Thermal correlation of the spin-½ compass–Heisenberg model on the square lattice with axial second neighbours at T = 20

The infinite square lattice with axial second neighbours has a site at each integer (x,y). Sites that differ by (1,0) share a bond of type 1, that differ by (0,1) share a bond of type 2, and those that differ by (2,0) share a bond of type 3. Each site has Pauli matrices X, Y, Z, and H is the sum of −2 XᵢXⱼ + YᵢYⱼ + ZᵢZⱼ over bonds of type 1, XᵢXⱼ − 2 YᵢYⱼ + ZᵢZⱼ over bonds of type 2 and XᵢXⱼ + YᵢYⱼ − 2 ZᵢZⱼ over bonds of type 3. Bound ⟨X₁X₂⟩, where spin 1 is on the site at (0,0) and spin 2 is on the site at (1,0), in any equilibrium state at temperature T = 20 that has all of H's symmetries.

Bounds are rounded outwards (lower ones down, upper ones up), unless marked "about". Gaps come from the printed numbers.

In equilibrium no local operator a can lower the free energy, which gives the energy–entropy balance ⟨a†[H,a]⟩/T ≥ ⟨a†a⟩ ln(⟨a†a⟩/⟨aa†⟩). The right side is convex, and so at least its tangent (1 + t)⟨a†a⟩ − c⟨aa†⟩ whenever c ≥ eᵗ.

Number the nearby sites 3 = (−1,0), 4 = (0,1), 5 = (0,−1), 6 = (2,0), 7 = (−2,0), 8 = (1,1), 9 = (1,−1), 10 = (3,0). Then [H, X₁] = −2iZ₁Y₂ − 2iZ₁Y₃ + 2iY₁Z₂ + 2iY₁Z₃ + 4iZ₁Y₄ + 4iZ₁Y₅ + 2iY₁Z₄ + 2iY₁Z₅ − 2iZ₁Y₆ − 2iZ₁Y₇ − 4iY₁Z₆ − 4iY₁Z₇ and [H, Z₁] = 4iY₁X₂ + 4iY₁X₃ + 2iX₁Y₂ + 2iX₁Y₃ − 2iY₁X₄ − 2iY₁X₅ − 4iX₁Y₄ − 4iX₁Y₅ − 2iY₁X₆ − 2iY₁X₇ + 2iX₁Y₆ + 2iX₁Y₇, and so on. Symmetry, with complex conjugation, reduces the averages needed below to m₁ = ⟨X₁X₂⟩, m₂ = ⟨Y₁Y₂⟩, m₃ = ⟨Z₁Z₂⟩, m₄ = ⟨Y₁Y₄⟩, m₅ = ⟨Z₁Z₄⟩, m₆ = ⟨Y₂Y₃⟩, m₇ = ⟨Z₂Z₃⟩, m₈ = ⟨Y₂Y₄⟩, m₉ = ⟨Y₂Y₇⟩, m₁₀ = ⟨Z₂Z₄⟩, m₁₁ = ⟨Z₂Z₇⟩, m₁₂ = ⟨X₁X₄⟩, m₁₃ = ⟨X₂X₄⟩ and m₁₄ = ⟨X₂X₇⟩. Each inequality is scaled to whole numbers.

For an upper bound:
a = Z₂ + iX₁Y₂ − iY₁X₂ − Z₁ has ⟨a†a⟩ = 4 + 4m₁ + 4m₂ − 4m₃, ⟨aa†⟩ = 4 − 4m₁ − 4m₂ − 4m₃ and ⟨a†[H,a]⟩ = 8 + 16m₁ − 8m₂ − 32m₃ + 32m₄ − 16m₅ − 24m₆ + 40m₇ + 32m₈ − 8m₉ + 16m₁₀ − 16m₁₁ − 16m₁₂ − 16m₁₃ − 8m₁₄, and with t = 1, c = 11/4 gives 17 − 91m₁ − 97m₂ − 23m₃ + 8m₄ − 4m₅ − 6m₆ + 10m₇ + 8m₈ − 2m₉ + 4m₁₀ − 4m₁₁ − 4m₁₂ − 4m₁₃ − 2m₁₄ ≥ 0.
a = Z₂ + iX₁Y₂ + iY₁X₂ + Z₁ has ⟨a†a⟩ = 4 + 4m₁ − 4m₂ + 4m₃, ⟨aa†⟩ = 4 − 4m₁ + 4m₂ + 4m₃ and ⟨a†[H,a]⟩ = 24 + 32m₁ − 24m₂ + 32m₃ + 32m₄ − 16m₅ − 8m₆ + 24m₇ − 32m₈ + 8m₉ − 16m₁₀ + 16m₁₁ − 16m₁₂ − 16m₁₃ − 8m₁₄, and with t = 1, c = 11/4 gives 21 − 87m₁ + 89m₂ + 23m₃ + 8m₄ − 4m₅ − 2m₆ + 6m₇ − 8m₈ + 2m₉ − 4m₁₀ + 4m₁₁ − 4m₁₂ − 4m₁₃ − 2m₁₄ ≥ 0.
The positive operator (1 + X₁X₄)(1 − Y₁Y₄) gives 1 − m₄ + m₅ + m₁₂ ≥ 0.
Added with weights 10, 11, 81, these make 482 − 1867m₁ + 9m₂ + 23m₃ + 87m₄ − 3m₅ − 82m₆ + 166m₇ − 8m₈ + 2m₉ − 4m₁₀ + 4m₁₁ − 3m₁₂ − 84m₁₃ − 42m₁₄ ≥ 0. As no m exceeds 1 in size, m₁ ≤ 999/1867, about 0.535.

Imposing this for every a on k connected sites, at 12 equally spaced t up to ±0.6875, with stationarity and positive density matrices on k + 1 sites, is a semidefinite program. Gaps are relative to a 14-site cluster's uncertified 0.086.
k | shapes of k sites | unknown averages | m₁ ≥ | m₁ ≤ | gap | time
1 | 1 | 9 | −1.000 | 1.000 | 2326% | 0.3 s
2 | 3 | 24 | −0.042 | 0.285 | 380% | 0.5 s
3 | 6 | 495 | 0.014 | 0.169 | 180% | 32 s

At k = 2, the range is [−1.000, 1.000] without the balance inequalities, [−0.164, 0.523] with only the negative t, [−0.045, 0.285] with only the positive t, and [−0.047, 0.291] with four t up to ±0.5625. Leaving out stationarity changes neither end by as much as 0.001. At other temperatures, with the t spaced to suit, it is [0.016, 0.035] at T = 80, [0.014, 0.092] at T = 40, [−0.246, 0.553] at T = 10 and [−0.393, 0.796] at T = 5.